Spectral gap of a quantum graph with eleven vertices and 17 wires

The wires are AJ, BD, CJ, EF, GI of length 1; BH, CD, DF, DG, FH, HI, IJ of length 2; AB, AC, CE, EK, GJ of length 4. The Hamiltonian is −d²/dx², with ψ continuous and outgoing slopes that add up to zero at each vertex, so λ₁ = 0. Bound the gap λ₂. Does deleting a wire raise it or lower it?

Bounds are rounded outwards (lower ones down, upper ones up). Percentages and ratios come from the printed bounds.

Cutting EK disconnects the graph, so rearrangement compares it only with an interval of the same length 39 (Nicaise): λ₂ ≥ π²/1521 ≥ 0.00648.

From above, take ψ linear on each wire, with A = −2, B = −1, C = −1, D = −1, E = 4, F = 2, G = −2, H = 0, I = −2, J = −2, K = 11.

wire | ℓ | ∫ψ′² | ∫ψ | ∫ψ²
AB | 4 | 1/4 | −6 | 28/3
AC | 4 | 1/4 | −6 | 28/3
AJ | 1 | 0 | −2 | 4
BD | 1 | 0 | −1 | 1
BH | 2 | 1/2 | −1 | 2/3
CD | 2 | 0 | −2 | 2
CE | 4 | 25/4 | 6 | 52/3
CJ | 1 | 1 | −3/2 | 7/3
DF | 2 | 9/2 | 1 | 2
DG | 2 | 1/2 | −3 | 14/3
EF | 1 | 4 | 3 | 28/3
EK | 4 | 49/4 | 30 | 724/3
FH | 2 | 2 | 2 | 8/3
GI | 1 | 0 | −2 | 4
GJ | 4 | 0 | −8 | 16
HI | 2 | 2 | −2 | 8/3
IJ | 2 | 0 | −4 | 8
all | 39 | 67/2 | 7/2 | 1010/3

With its mean removed, λ₂ ≤ (67/2)/(1010/3 − (7/2)²/39) = 5226/52471 ≤ 0.09960.

On all such functions, ∫ψ′² − 0.096∫ψ² has the diagonal (1.212, 1.526, 1.648, 2.276, 1.212, 1.84, 1.526, 1.308, 1.84, 2.494, 0.122) and the off-diagonals −1.016 for ℓ = 1, −0.532 for ℓ = 2 and −0.314 for ℓ = 4. Of its pivots 1.21, 1.44, 1.56, 1.34, 1.14, 0.636, 1.21, 0.015, −54.7, 4.54, 0.0041, one is negative, so these functions' gap exceeds 0.096. The rest of a general ψ vanishes at the vertices, adds its energy without a cross term, and costs at least π²/16. By Cauchy–Schwarz, 1/λ₂ ≤ 1/0.096 + 16/π², so λ₂ ≥ 0.08307. Dividing the wires into equal elements, the same two arguments give:

length | nodes | lower | upper | width/upper | time
1 | 33 | 0.08742 | 0.08822 | 0.91% | 3 ms
1/2 | 72 | 0.08753 | 0.08774 | 0.24% | 6 ms
1/4 | 150 | 0.087561 | 0.087611 | 0.057% | 10 ms
1/8 | 306 | 0.087568 | 0.087581 | 0.015% | 60 ms

On a wire of length ℓ, a solution of energy k² is fixed by its end values, which allows an exact count. The number of levels below k² is Σ⌊kℓ/π⌋ plus the number of negative Gaussian pivots of the vertex matrix with diagonal Σ cot kℓ and off-diagonals −1/sin kℓ.

Here every kℓ is below π, so only the pivots count.

k | pivots, A to K | count
0.29592 | 4.10, 4.89, 5.28, 4.59, 3.84, 2.20, 4.14, 0.250, −32.4, 17.3, 2.0×10⁻⁵ | 1
0.29593 | 4.10, 4.89, 5.28, 4.59, 3.84, 2.20, 4.14, 0.249, −32.5, 17.3, −5.3×10⁻⁵ | 2

The count alone gives 0.0875686 ≤ λ₂ ≤ 0.0875746, and its lower bound is 14 times the first one.

Deleting a wire removes both a connection and some length. The same count is repeated for each wire that lies on a loop.

deleted | trial ψ at its vertices | new λ₂ ≥ | new λ₂ ≤ | change of midpoint
CE | −1, 4 | 0.068562 | 0.068563 | −22%
DF | −1, 2 | 0.071381 | 0.071382 | −18%
EF | 4, 2 | 0.040227 | 0.040228 | −54%
FH | 2, 0 | 0.073181 | 0.073182 | −16%
HI | 0, −2 | 0.082029 | 0.082030 | −6.3%
AB | −2, −1 | 0.089407 | 0.089408 | +2.1%
AC | −2, −1 | 0.089839 | 0.089840 | +2.6%
BH | −1, 0 | 0.086061 | 0.086062 | −1.7%
CJ | −1, −2 | 0.081277 | 0.081278 | −7.2%
DG | −1, −2 | 0.085137 | 0.085138 | −2.8%
AJ | −2, −2 | 0.087441 | 0.087443 | −0.15%
BD | −1, −1 | 0.086170 | 0.086171 | −1.6%
CD | −1, −1 | 0.087557 | 0.087558 | −0.02%
GI | −2, −2 | 0.088100 | 0.088101 | +0.60%
GJ | −2, −2 | 0.091457 | 0.091459 | +4.4%
IJ | −2, −2 | 0.088783 | 0.088784 | +1.4%

Among these, the largest rise is 4.4%, for GJ, and the largest fall is 54%, for EF.